Which importance score picks the best cubic operators

Example 1: MgAl at 3.60 Å (doublet), in 6-31G

MgAl, with its nuclei 3.60 Å apart along z. We keep 5 electrons in 16 localized ROHF/6-31G orbitals of the doublet, and freeze 20 core electrons. Filled in Hartree–Fock: 1 = s(Mg), 2 = s(Al). Half filled: 3 = px(Al). Empty: 4 = py(Mg), 5 = px(Mg), 6 = pz(Mg), 7 = py(Al), 8 = pz(Al). Outer (empty, and beyond the valence shells): 9–12 = s, px, py, pz on Mg; 13–16 = s, px, py, pz on Al.

H is the Hamiltonian in these orbitals, defined by its integrals rounded to doubles, and E₀ is its lowest doublet energy, in this finite basis and not the continuum. Energies are in millihartree, measured from the Hartree–Fock energy, rounded to −441.44866 hartree. Hartree–Fock means the solution that our iterations reach, which need not be the lowest. Bounds are proved, rounding errors included, and other numbers are only computed. The bounds are rounded outwards, and the windows between them come from the printed numbers. A solve can stop short of its optimum, usually by under 0.1 millihartree, so two solves of the same program can differ slightly.

A lower bound L comes from a semidefinite program that writes H − L as a sum of squares, plus terms that vanish at this electron number and spin. The P, Q and G conditions supply the squares O†O in which O is a sum of terms a_p a_q (P), of terms a†_p a†_q (Q), or of terms a†_p a_q and a constant (G). The T2′ condition supplies (C + u)†(C + u) + (C + v)(C + v)†, whose three-body parts cancel. Here C is a sum of cubic terms a†_p a_q a_r, and u and v are sums of single annihilators. We take the state with S_z = S, and use the terms of T2′ that change S_z by ½. The dual program minimizes the energy over one- and two-electron density matrices that give the vanishing terms a zero mean and no allowed square a negative one. No real state need have these relaxed density matrices. A square's mean is a quadratic form in its coefficients, so each condition says that this form's matrix has no negative eigenvalue. To write it, we normal-order the terms with respect to Hartree–Fock, and count distinct products of spin-orbital operators as orthonormal.

An upper bound comes from a trial state, for which we try two or more choices of orbitals and starting point, suggested by a rough solve with T2′, and keep the most promising. Apart from the bound, we compute the state's second-order perturbation correction, from a random sample of its terms if there are too many to sum.

A selected-CI trial state of about 14,000 determinants in natural orbitals gives E₀ ≤ −64.43, and second-order perturbation theory would lower its energy by less than 0.01. P, Q and G give E₀ ≥ −75.41, so the window between the bounds is 10.98 wide.

The whole T2′ matrix has rows for 16³ = 4096 index triples pqr. It gives E₀ ≥ −65.15, a window of 0.72. We now start from no triples, and add them in batches. In each round every score below proposes the remaining triples that it ranks highest, we solve with each proposal, and we keep the one that gains most. The batches' sizes are drawn at random, first as 2% to 4% of all triples and then as 45% to 90% of those that we have, and rounded to one figure. We stop once we have 97% of the whole matrix's gain, or when the next batch, before rounding, would take us past 70% of its triples. The triples pqr and prq go together, with the larger of their scores. We work out the scores with energies in hartree, and add 10⁻⁷ d_p d_q d_r to break ties. Here d_p is how far the trial state's occupation of p lies from Hartree–Fock's, plus 1 if p is half filled, and Γ_ps,qr = Σ_στ ⟨a†_pσ a†_sτ a_rτ a_qσ⟩ is the two-electron density matrix.
- product: d_p d_q d_r.
- exchange: the exchange integral (pq|qp) times d_r.
- trial Γ: the sum of Γ_ps,qr² over s in the trial state, for p and s different from q and r.
- eigenvectors: the squared coefficient of the triple in the ten lowest eigenvectors of the whole T2′ matrix at the present relaxed density matrices, each weighted by the size of its eigenvalue, and averaged over pqr and prq.
- weighted eigenvectors: the triple's diagonal element in the whole T2′ matrix at the present relaxed density matrices, times its squared coefficient in the ten lowest eigenvectors, each weighted by the size of its eigenvalue, and averaged over pqr and prq.
- random: a random number.

In order of the orbitals, d = 0.152, 0.097, 1.010, 0.044, 0.048, 0.050, 0.040, 0.048, 0.003, 0.003, 0.002, 0.002, 0.006, 0.007, 0.002, 0.002.

Before trying a change, we find the lowest and the fifth-lowest eigenvalue of the enlarged T2′ matrix at the present relaxed density matrices, in thousandths. A negative eigenvalue is a violation, and any above −0.05 is shown as 0. For each proposal we also give its two highest triples, and its commonest patterns. A pattern such as e†ff says that p is an empty valence orbital and q and r are filled, and h is half filled, and o is outer.

Round 1, with a batch of at most 100 triples.
score | highest triples | patterns | lowest eigenvalue | fifth
product | (3,3,3) (1,3,3) | f†he 20%, h†fe 20%, e†fh 20% | −5.9 | −1.4
exchange | (2,3,2) (8,8,3) | o†ho 22%, f†he 10%, e†fh 10% | −2.7 | −0.3
trial Γ | (4,1,1) (6,1,1) | e†ff 18%, f†ee 16%, f†eo 14% | −9.1 | −0.7
eigenvectors | (2,2,2) (1,1,1) | e†fe 30%, e†ee 20%, f†fe 16% | −27.5 | −14.7
weighted eigenvectors | (2,8,8) (2,7,7) | e†fe 18%, f†ee 15%, e†ee 12% | −36.8 | −18.0
random | (9,14,8) (2,16,1) | o†eo 28%, o†oo 12%, e†eo 10% | −0.7 | 0
Gains (here and below, from the unrounded bounds), largest first: weighted eigenvectors 3.1, eigenvectors 2.1, trial Γ 0.21, product 0.11, exchange 0.03, random 0.01.
The best proposal makes 99 triples and gives E₀ ≥ −72.27, a window of 7.84.

Round 2, with a batch of at most 50 triples.
score | highest triples | patterns | lowest eigenvalue | fifth
product | (3,3,3) (1,3,3) | f†fh 16%, f†he 16%, h†fe 16% | −2.2 | −0.2
exchange | (2,3,2) (8,8,3) | o†ho 32%, e†he 20%, f†he 16% | 0 | 0
trial Γ | (4,1,1) (7,2,2) | e†ff 20%, e†ee 16%, o†ff 16% | −4.5 | −1.7
eigenvectors | (5,5,3) (4,4,3) | e†ee 24%, e†he 20%, f†fe 16% | −7.0 | −4.0
weighted eigenvectors | (4,7,5) (3,4,3) | e†he 24%, e†ee 24%, f†fe 12% | −8.5 | −3.9
random | (4,15,6) (15,4,1) | o†eo 24% | −0.5 | 0
Gains, largest first: eigenvectors 0.82, trial Γ 0.73, weighted eigenvectors 0.70, product 0.09, random 0.05, exchange 0.01.
The best proposal makes 149 triples and gives E₀ ≥ −71.45, a window of 7.02.

Round 3, with a batch of at most 100 triples.
score | highest triples | patterns | lowest eigenvalue | fifth
product | (3,3,3) (1,3,3) | h†fe 18%, f†he 16%, e†fh 16% | −2.7 | −1.2
exchange | (8,8,3) (7,7,3) | o†ho 32%, o†fo 14%, e†ho 10% | −2.3 | −1.0
trial Γ | (4,1,1) (7,2,2) | f†eo 24%, o†ff 13%, e†ff 11% | −7.7 | −3.4
eigenvectors | (4,7,6) (4,8,4) | e†ee 38%, e†fe 20%, e†he 14% | −5.3 | −3.2
weighted eigenvectors | (4,1,1) (5,1,1) | e†ee 26%, f†eo 10%, e†he 10% | −8.7 | −4.6
random | (4,14,14) (2,6,4) | o†oo 20%, e†oo 11% | −0.6 | −0.2
Gains, largest first: trial Γ 1.4, weighted eigenvectors 1.4, eigenvectors 0.67, exchange 0.57, product 0.19, random 0.11.
The best proposal makes 249 triples and gives E₀ ≥ −70.01, a window of 5.58.

Round 4, with a batch of at most 200 triples.
score | highest triples | patterns | lowest eigenvalue | fifth
product | (3,3,3) (1,3,3) | e†he 20%, f†fe 11%, h†ee 10% | −4.7 | −2.3
exchange | (8,8,3) (7,7,3) | o†ho 20%, o†fo 16% | −3.1 | −1.7
trial Γ | (13,3,1) (9,3,1) | f†eo 19%, f†oo 15% | −3.5 | −1.2
eigenvectors | (4,7,6) (7,4,1) | e†ee 22%, e†fe 16% | −8.8 | −4.4
weighted eigenvectors | (7,7,4) (7,7,3) | e†ee 24%, e†fe 19%, e†eo 12% | −10.1 | −4.7
random | (6,10,3) (6,10,2) | o†eo 15%, o†oo 15%, o†fe 11% | −1.4 | −0.6
Gains, largest first: weighted eigenvectors 2.1, eigenvectors 1.7, exchange 1.0, trial Γ 0.76, product 0.55, random 0.34.
The best proposal makes 449 triples and gives E₀ ≥ −67.94, a window of 3.51.

Round 5, with a batch of at most 300 triples.
score | highest triples | patterns | lowest eigenvalue | fifth
product | (6,3,3) (5,3,3) | e†fe 12%, h†fo 11% | −1.4 | −0.7
exchange | (14,14,3) (16,16,3) | o†eo 27%, o†ho 21%, o†fo 11% | −1.5 | −0.8
trial Γ | (13,3,1) (9,3,1) | f†eo 18%, f†oo 13% | −1.6 | −1.1
eigenvectors | (13,13,8) (10,7,4) | o†ee 19%, e†fo 17%, o†fo 12% | −2.3 | −1.5
weighted eigenvectors | (6,3,3) (6,13,1) | e†eo 20%, e†fo 10% | −2.9 | −1.5
random | (11,12,8) (14,8,6) | o†eo 18%, e†oo 11%, e†eo 11% | −0.7 | −0.4
Gains, largest first: weighted eigenvectors 1.4, eigenvectors 1.4, trial Γ 0.82, exchange 0.79, product 0.46, random 0.29.
The best proposal makes 748 triples and gives E₀ ≥ −66.55, a window of 2.12.

Round 6, with a batch of at most 500 triples.
score | highest triples | patterns | lowest eigenvalue | fifth
product | (4,3,3) (7,3,3) | e†ho 15%, h†eo 14%, o†he 14% | −0.9 | −0.3
exchange | (14,14,3) (16,16,3) | o†ho 16%, o†fo 16%, o†eo 16% | −1.1 | −0.7
trial Γ | (13,3,1) (9,3,1) | f†oo 12%, e†eo 11% | −0.7 | −0.5
eigenvectors | (10,5,3) (11,7,4) | o†eo 26%, o†ee 18%, o†fo 14% | −1.1 | −0.9
weighted eigenvectors | (15,7,5) (4,14,4) | e†eo 16%, o†ee 10%, e†fo 10% | −1.3 | −0.9
random | (16,12,9) (10,5,5) | o†eo 15%, o†oo 13%, e†oo 11% | −0.5 | −0.3
Gains, largest first: weighted eigenvectors 0.85, eigenvectors 0.83, exchange 0.70, trial Γ 0.53, random 0.30, product 0.25.
The best proposal makes 1248 triples and gives E₀ ≥ −65.71, a window of 1.28.

Round 7, with a batch of at most 900 triples.
score | highest triples | patterns | lowest eigenvalue | fifth
product | (1,4,3) (3,4,1) | e†eo 13%, o†ho 10% | −0.2 | −0.2
exchange | (16,16,3) (10,10,3) | o†eo 21%, o†fo 13%, o†ho 12% | −0.4 | −0.3
trial Γ | (16,2,1) (14,1,1) | o†eo 18%, e†oo 14%, o†fo 10% | −0.4 | −0.3
eigenvectors | (16,16,1) (13,14,2) | o†eo 34%, o†fo 20%, o†oo 16% | −0.5 | −0.4
weighted eigenvectors | (13,6,6) (2,9,2) | o†eo 20%, o†fo 12%, e†eo 12% | −0.5 | −0.4
random | (9,12,9) (12,16,5) | o†eo 23%, o†oo 18%, e†eo 10% | −0.3 | −0.2
Gains, largest first: weighted eigenvectors 0.48, eigenvectors 0.43, exchange 0.35, trial Γ 0.29, random 0.22, product 0.19.
The best proposal makes 2148 triples and gives E₀ ≥ −65.23, a window of 0.80.

So 52% of the triples gain 10.18 of the possible 10.26, or 99%.

Example 2: H₁₂⁻ as a flat ring with equal angles and spacing 2.35 Å (quartet), in 6-31G

The definitions and methods carry over from above, with every symbol now referring to this example.

H₁₂⁻, as a flat ring with equal angles and spacing 2.35 Å. Its nuclei are fixed at these points, in Å:
H1 4.54 0 0
H2 3.932 2.27 0
H3 2.27 3.932 0
H4 0 4.54 0
H5 −2.27 3.932 0
H6 −3.932 2.27 0
H7 −4.54 0 0
H8 −3.932 −2.27 0
H9 −2.27 −3.932 0
H10 0 −4.54 0
H11 2.27 −3.932 0
H12 3.932 −2.27 0
We keep all 13 electrons in 24 localized ROHF/6-31G orbitals of the quartet. Filled in Hartree–Fock: 1 = s(H1) − s(H4) + s(H7) − s(H10), 2 = σ(H2–H3), 3 = σ(H5–H6), 4 = σ(H8–H9), 5 = σ(H11–H12). Half filled: 6 = s(H1) + s(H4), 7 = s(H4) + s(H7), 8 = s(H4) − s(H10). Empty: 9 = σ*(H2–H3), 10 = σ*(H5–H6), 11 = σ*(H8–H9), 12 = σ*(H11–H12). Outer (empty, and beyond the valence shells): 13 = s on H1; 14 = s on H2; 15 = s on H3; 16 = s on H4; 17 = s on H5; 18 = s on H6; 19 = s on H7; 20 = s on H8; 21 = s on H9; 22 = s on H10; 23 = s on H11; 24 = s on H12.

H is the Hamiltonian in these orbitals, defined by its integrals rounded to doubles, and E₀ is its lowest quartet energy, in this finite basis and not the continuum. Energies are in millihartree, measured from the Hartree–Fock energy, rounded to −5.46911 hartree.

A selected-CI trial state of about 1.7 million determinants in localized orbitals gives E₀ ≤ −525.3, and second-order perturbation theory would lower its energy by 6.5. P, Q and G give E₀ ≥ −632.6, so the window between the bounds is 107.3 wide.

The whole T2′ matrix has rows for 24³ = 13824 index triples pqr. It gives E₀ ≥ −586.7, a window of 61.4. We now start from no triples, and add them in batches.
- least change: the least of d_p, d_q and d_r.
- median change: the median of d_p, d_q and d_r.
- occupied annihilators: how many of q and r are occupied in Hartree–Fock.
- integrals: the sum of (pq|sr)² over s ≠ r.
- discrepancy: the sum over s of the squared difference between the present relaxed Γ_ps,qr and the trial state's.

In order of the orbitals, d = 0.391, 0.367, 0.479, 0.888, 0.485, 1.023, 1.007, 1.062, 0.484, 0.533, 0.902, 0.534, 0.004, 0.006, 0.006, 0.004, 0.006, 0.005, 0.003, 0.007, 0.007, 0.003, 0.005, 0.006.

Round 1, with a batch of at most 400 triples.
score | highest triples | patterns | lowest eigenvalue | fifth
least change | (8,8,8) (6,8,8) | h†he 14%, e†he 14% | −135.8 | −102.0
median change | (8,8,8) (6,8,8) | h†ho 24%, h†fh 20%, h†he 18% | −89.6 | −69.9
occupied annihilators | (8,8,8) (6,8,8) | h†fh 23%, e†fh 20%, f†fh 17% | −106.3 | −79.2
integrals | (22,22,8) (13,13,6) | o†ho 15%, o†fo 14% | −60.2 | −39.9
trial Γ | (12,5,5) (5,12,12) | e†fh 13%, f†he 12% | −129.6 | −88.1
discrepancy | (4,4,4) (2,2,1) | f†fh 16%, e†fe 12%, f†ff 11% | −152.5 | −110.0
Gains (here and below, from the unrounded bounds), largest first: discrepancy 6.0, integrals 1.8, trial Γ 1.7, least change 1.4, occupied annihilators 0.92, median change 0.26.
The best proposal makes 399 triples and gives E₀ ≥ −626.6, a window of 101.3.

Round 2, with a batch of at most 300 triples.
score | highest triples | patterns | lowest eigenvalue | fifth
least change | (6,8,8) (8,6,6) | h†he 14%, e†he 13% | −109.4 | −90.2
median change | (6,8,8) (7,8,8) | h†ho 32%, h†he 17%, o†hh 16% | −107.8 | −71.2
occupied annihilators | (6,8,8) (7,8,8) | e†fh 23%, f†fh 17%, h†fh 17% | −118.9 | −88.4
integrals | (22,22,8) (13,13,6) | o†ho 19%, o†fo 19%, o†eo 11% | −42.8 | −28.7
trial Γ | (9,2,2) (2,9,9) | h†he 13%, e†fh 13%, f†he 10% | −129.1 | −89.4
discrepancy | (2,6,3) (3,7,2) | h†he 14%, h†fe 11%, h†fh 11% | −120.1 | −97.6
Gains, largest first: discrepancy 10.6, trial Γ 10.4, least change 6.0, occupied annihilators 5.6, integrals 4.6, median change 3.8.
The best proposal makes 698 triples and gives E₀ ≥ −616.0, a window of 90.7.

Round 3, with a batch of at most 400 triples.
score | highest triples | patterns | lowest eigenvalue | fifth
least change | (6,8,8) (8,6,6) | e†he 18%, h†ee 11% | −78.8 | −70.6
median change | (6,8,8) (7,8,8) | h†ho 53%, o†hh 26% | −30.3 | −23.1
occupied annihilators | (6,8,8) (7,8,8) | e†ff 22%, f†ff 20%, e†fh 18% | −97.1 | −74.4
integrals | (22,22,8) (13,13,6) | o†ho 16%, o†fo 14% | −25.7 | −16.0
trial Γ | (1,9,9) (9,1,1) | f†eo 9.0% | −76.1 | −61.8
discrepancy | (12,11,5) (4,12,8) | e†fh 11%, h†fe 10% | −93.6 | −80.0
Gains, largest first: trial Γ 10.7, discrepancy 10.5, occupied annihilators 8.4, least change 7.2, integrals 6.4, median change 3.7.
The best proposal makes 1098 triples and gives E₀ ≥ −605.3, a window of 80.0.

Round 4, with a batch of at most 500 triples.
score | highest triples | patterns | lowest eigenvalue | fifth
least change | (11,6,6) (4,6,6) | f†fe 15%, e†fe 12% | −73.8 | −36.8
median change | (12,8,8) (5,8,8) | h†ho 43%, o†hh 22% | −18.6 | −10.8
occupied annihilators | (11,6,6) (4,6,6) | o†fh 22%, o†hh 22%, f†ff 15% | −38.8 | −26.3
integrals | (22,22,8) (13,13,6) | o†ho 14%, o†fo 11% | −14.2 | −8.4
trial Γ | (11,10,8) (20,11,4) | f†ho 12% | −25.8 | −15.9
discrepancy | (2,12,6) (11,5,4) | f†fe 13%, e†fe 11%, f†ff 10% | −61.7 | −46.8
Gains, largest first: discrepancy 7.4, least change 6.5, integrals 6.2, trial Γ 5.9, occupied annihilators 3.7, median change 2.6.
The best proposal makes 1597 triples and gives E₀ ≥ −597.9, a window of 72.6.

Round 5, with a batch of at most 1000 triples.
score | highest triples | patterns | lowest eigenvalue | fifth
least change | (11,6,6) (4,6,6) | f†fe 6.6% | −7.2 | −5.4
median change | (3,8,8) (8,20,8) | h†ho 22%, o†hh 11% | −6.5 | −2.7
occupied annihilators | (11,6,6) (4,6,6) | o†fh 36%, o†ff 27%, o†hh 11% | −6.9 | −4.6
integrals | (22,22,8) (13,13,6) | o†oo 10% | −6.7 | −2.9
trial Γ | (15,9,1) (17,10,1) | f†ho 14%, o†fh 11%, f†eo 10% | −7.4 | −3.4
discrepancy | (9,11,7) (2,16,2) | f†fo 13%, o†fe 11% | −8.0 | −5.8
Gains, largest first: integrals 5.6, discrepancy 4.0, trial Γ 3.6, occupied annihilators 2.9, least change 2.8, median change 1.8.
The best proposal makes 2597 triples and gives E₀ ≥ −592.3, a window of 67.0.

Round 6, with a batch of at most 1000 triples.
score | highest triples | patterns | lowest eigenvalue | fifth
least change | (11,6,6) (4,6,6) | f†fe 6.6% | −4.7 | −2.9
median change | (8,20,8) (20,8,8) | h†ho 16% | −2.8 | −1.8
occupied annihilators | (11,6,6) (4,6,6) | o†fh 32%, o†ff 26% | −3.9 | −2.2
integrals | (18,7,7) (8,14,9) | o†fo 11% | −2.0 | −1.5
trial Γ | (11,21,8) (10,11,6) | f†ho 12%, f†eo 10%, h†eo 10% | −2.5 | −1.8
discrepancy | (9,11,7) (2,23,2) | o†fe 12%, f†fo 11%, e†fo 10% | −4.7 | −2.7
Gains, largest first: discrepancy 2.6, occupied annihilators 2.5, integrals 2.4, least change 2.2, trial Γ 2.2, median change 1.4.
The best proposal makes 3596 triples and gives E₀ ≥ −589.7, a window of 64.4.

Round 7, with a batch of at most 2000 triples.
score | highest triples | patterns | lowest eigenvalue | fifth
least change | (4,6,6) (12,4,4) | f†eo 6.9% | −0.7 | −0.5
median change | (20,8,8) (21,8,8) | h†eo 12%, e†ho 10%, o†he 10% | −0.7 | −0.5
occupied annihilators | (4,6,6) (5,7,7) | h†fo 13%, f†ho 13%, o†fh 12% | −0.6 | −0.5
integrals | (18,7,7) (8,14,9) | o†oo 10% | −0.9 | −0.7
trial Γ | (11,10,10) (24,7,5) | h†eo 11% | −0.8 | −0.6
discrepancy | (5,11,7) (8,24,3) | h†fo 10% | −0.8 | −0.6
Gains, largest first: integrals 1.8, trial Γ 1.4, discrepancy 1.4, occupied annihilators 1.1, least change 0.96, median change 0.90.
The best proposal makes 5595 triples and gives E₀ ≥ −587.8, a window of 62.5.

So 40% of the triples gain 44.8 of the possible 45.9, or 98%.